Critical couplings of the finite-range well (1 − r)/r^(3/2) in two dimensions, from Birman–Schwinger traces

In the continuum in two dimensions, H = −∇² − g v(r) (ħ = 1, mass ½), with v(r) = (1 − r)/r^(3/2) for r < 1 and v = 0 beyond. Bound states with |m| = 1 appear at couplings g₁ < g₂ < …. Bound the first two from the sums Tₙ = Σⱼ gⱼ⁻ⁿ, then repeat for |m| = 2 and for |m| = 3.

Bounds are rounded outwards (lower ones down, upper ones up). Percentages come from the printed numbers.

At zero energy the radial function is r f, with f″ + 3f′/r = −g v f and f(0) = 1. It joins 1/r at r = 1 when the Jost function D(g) = f(1) + f′(1)/2 vanishes. In f = Σ(−g)ⁿfₙ, with f₀ = 1, the step from v fₙ to fₙ₊₁ turns r^p into r^(p+2)/((p + 2)(p + 4)). With D = Σ(−g)ⁿdₙ, so that dₙ₊₁ = ∫₀¹ r v fₙ dr/2:

v f₀ = 1/r^(3/2) − 1/√r
f₁ = 4√r/5 − 4r^(3/2)/21
d₁ = 1 − 1/3 = 2/3 ≈ 0.6666667
v f₁ = 4/(5r) − 104/105 + 4r/21
f₂ = 4r/15 − 13r²/105 + 4r³/315
d₂ = 2/5 − 26/105 + 2/63 = 58/315 ≈ 0.1841270
v f₂ = 4/(15√r) − 41√r/105 + 43r^(3/2)/315 − 4r^(5/2)/315
f₃ = 16r^(3/2)/315 − 164r^(5/2)/4725 + 172r^(7/2)/24255 − 16r^(9/2)/36855
d₃ = 4/45 − 41/525 + 43/2205 − 4/2835 = 2866/99225 ≈ 0.02888385
v f₃ = 16/315 − 404r/4725 + 15208r²/363825 − 21356r³/2837835 + 16r⁴/36855
f₄ = 2r²/315 − 404r³/70875 + 1901r⁴/1091475 − 21356r⁵/99324225 + r⁶/110565
d₄ = 4/315 − 202/14175 + 1901/363825 − 10678/14189175 + 4/110565 = 125857/42567525 ≈ 0.002956644
d₅ ≈ 0.0002141249, d₆ ≈ 0.00001157803

Decimals are shown rounded, and later steps use unrounded values. D is the determinant Π(1 − g/gⱼ) of a positive kernel, so T₁ = d₁, T₂ = d₁T₁ − 2d₂, and so on by Newton's identities:

T₂ = 4/9 − 116/315 = 8/105 ≈ 0.07619048
T₃ = 16/315 − 116/945 + 2866/33075 = 18/1225 ≈ 0.01469388
T₄ = 12/1225 − 464/33075 + 5732/297675 − 503428/42567525 = 45356/14189175 ≈ 0.003196521
T₅ ≈ 0.0007256776, T₆ ≈ 0.0001676487

Positivity means Tₙ^(−1/n) < g₁ < Tₙ₋₁/Tₙ. By Bonferroni's inequalities, the first zero of D cut off at order n is a lower bound for odd n and an upper one for even n. A validated node count gives 4.26740 < g₁ < 4.26741, and brackets give each printed bound's relative error, from the middle of that interval.

n | Tₙ^(−1/n) | Tₙ₋₁/Tₙ | zero at order n
1 | 1.50 (65%) | none | 1.50 (65%)
2 | 3.62 (15%) | 8.75 (105%) | none
3 | 4.08 (4.4%) | 5.19 (22%) | 2.61 (39%)
4 | 4.205 (1.5%) | 4.60 (7.8%) | none
5 | 4.244 (0.55%) | 4.41 (3.3%) | 3.66 (14%)
6 | 4.2585 (0.21%) | 4.329 (1.4%) | none

Four traces also define a 2×2 Ritz problem, (T₁ − gT₂)(T₃ − gT₄) = (T₂ − gT₃)², or g² − 36.60217g + 144.4187 = 0. Its roots G₁ ≈ 4.4985 and G₂ ≈ 32.104 give g₁ ≤ 4.50, 1.4 times closer than T₃/T₄, and g₂ ≤ 32.2. Taking G₂⁻⁴ ≈ 9.41×10⁻⁷ out of T₄ raises that trace's bound from 4.20562 to g₁ ≥ 4.20593, which removes 0.50% of its error. Taking G₁⁻³ ≈ 0.010985 out of T₃ gives g₂ ≥ 6.46, which is 28% below the node count's g₂ ≈ 8.9268.

For |m| = 2, the divisor is (p + 2)(p + 6) and D = f(1) + f′(1)/4:
v f₀ = 1/r^(3/2) − 1/√r
f₁ = 4√r/9 − 4r^(3/2)/33
d₁ = 1/2 − 1/6 = 1/3 ≈ 0.3333333
v f₁ = 4/(9r) − 56/99 + 4r/33
f₂ = 4r/45 − 14r²/297 + 4r³/693
d₂ = 1/9 − 7/99 + 1/99 = 5/99 ≈ 0.05050505
v f₂ = 4/(45√r) − 202√r/1485 + 10r^(3/2)/189 − 4r^(5/2)/693
f₃ = 16r^(3/2)/1485 − 808r^(5/2)/96525 + 8r^(7/2)/3969 − 16r^(9/2)/106029
d₃ = 2/135 − 101/7425 + 5/1323 − 2/6237 = 5098/1091475 ≈ 0.004670744
v f₃ = 16/1485 − 56r/2925 + 147376r²/14189175 − 536r³/247401 + 16r⁴/106029
f₄ = 4r²/4455 − 8r³/8775 + 9211r⁴/28378350 − 536r⁵/11133045 + 4r⁶/1590435
d₄ = 2/1485 − 14/8775 + 9211/14189175 − 134/1237005 + 2/318087 = 215993/723647925 ≈ 0.0002984780
T₂ = 1/9 − 10/99 = 1/99 ≈ 0.01010101
T₃ = 1/297 − 5/297 + 5098/363825 = 2/3675 ≈ 0.0005442177
T₄ = 2/11025 − 5/9801 + 5098/3274425 − 863972/723647925 = 371/10830105 ≈ 0.00003425636
Then g² − 118.7868g + 1592.256 = 0, so 13.07 ≤ g₁ ≤ 15.5 and, from T₄, 15.6 ≤ g₂ ≤ 103.4.

For |m| = 3, the divisor is (p + 2)(p + 8) and D = f(1) + f′(1)/6:
v f₀ = 1/r^(3/2) − 1/√r
f₁ = 4√r/13 − 4r^(3/2)/45
d₁ = 1/3 − 1/9 = 2/9 ≈ 0.2222222
v f₁ = 4/(13r) − 232/585 + 4r/45
f₂ = 4r/91 − 29r²/1170 + 4r³/1215
d₂ = 2/39 − 58/1755 + 2/405 = 122/5265 ≈ 0.02317189
v f₂ = 4/(91√r) − 563√r/8190 + 887r^(3/2)/31590 − 4r^(5/2)/1215
f₃ = 16r^(3/2)/4095 − 1126r^(5/2)/348075 + 1774r^(7/2)/2100735 − 16r^(9/2)/229635
d₃ = 4/819 − 563/122850 + 887/663390 − 4/32805 = 1741/1148175 ≈ 0.001516319
d₄ ≈ 0.00007025392
T₂ = 4/81 − 244/5265 = 16/5265 ≈ 0.003038936
T₃ = 32/47385 − 244/47385 + 1741/382725 = 373/4975425 ≈ 0.00007496847
T₄ = 746/44778825 − 1952/27720225 + 3482/10333575 − 12193462/43390681425 ≈ 2.185939×10⁻⁶
Then g² − 252.2249g + 7260.027 = 0, so 26.0 ≤ g₁ ≤ 33.2 and, from T₄, 29.3 ≤ g₂ ≤ 220.

In these two cases node counts give g₁ ≈ 13.729 and 28.348, and g₂ ≈ 21.653 and 39.504, so g₂/g₁ goes from 2.09 to 1.58 and 1.39. Bargmann's 1/T₁ now falls short of g₁ by 78% and 84%, and T₂^(−1/2) by 28% and 36%. These intervals don't order the second |m| = 1 level and the first |m| = 3 level, which the node count puts at g ≈ 8.9268 and 28.348.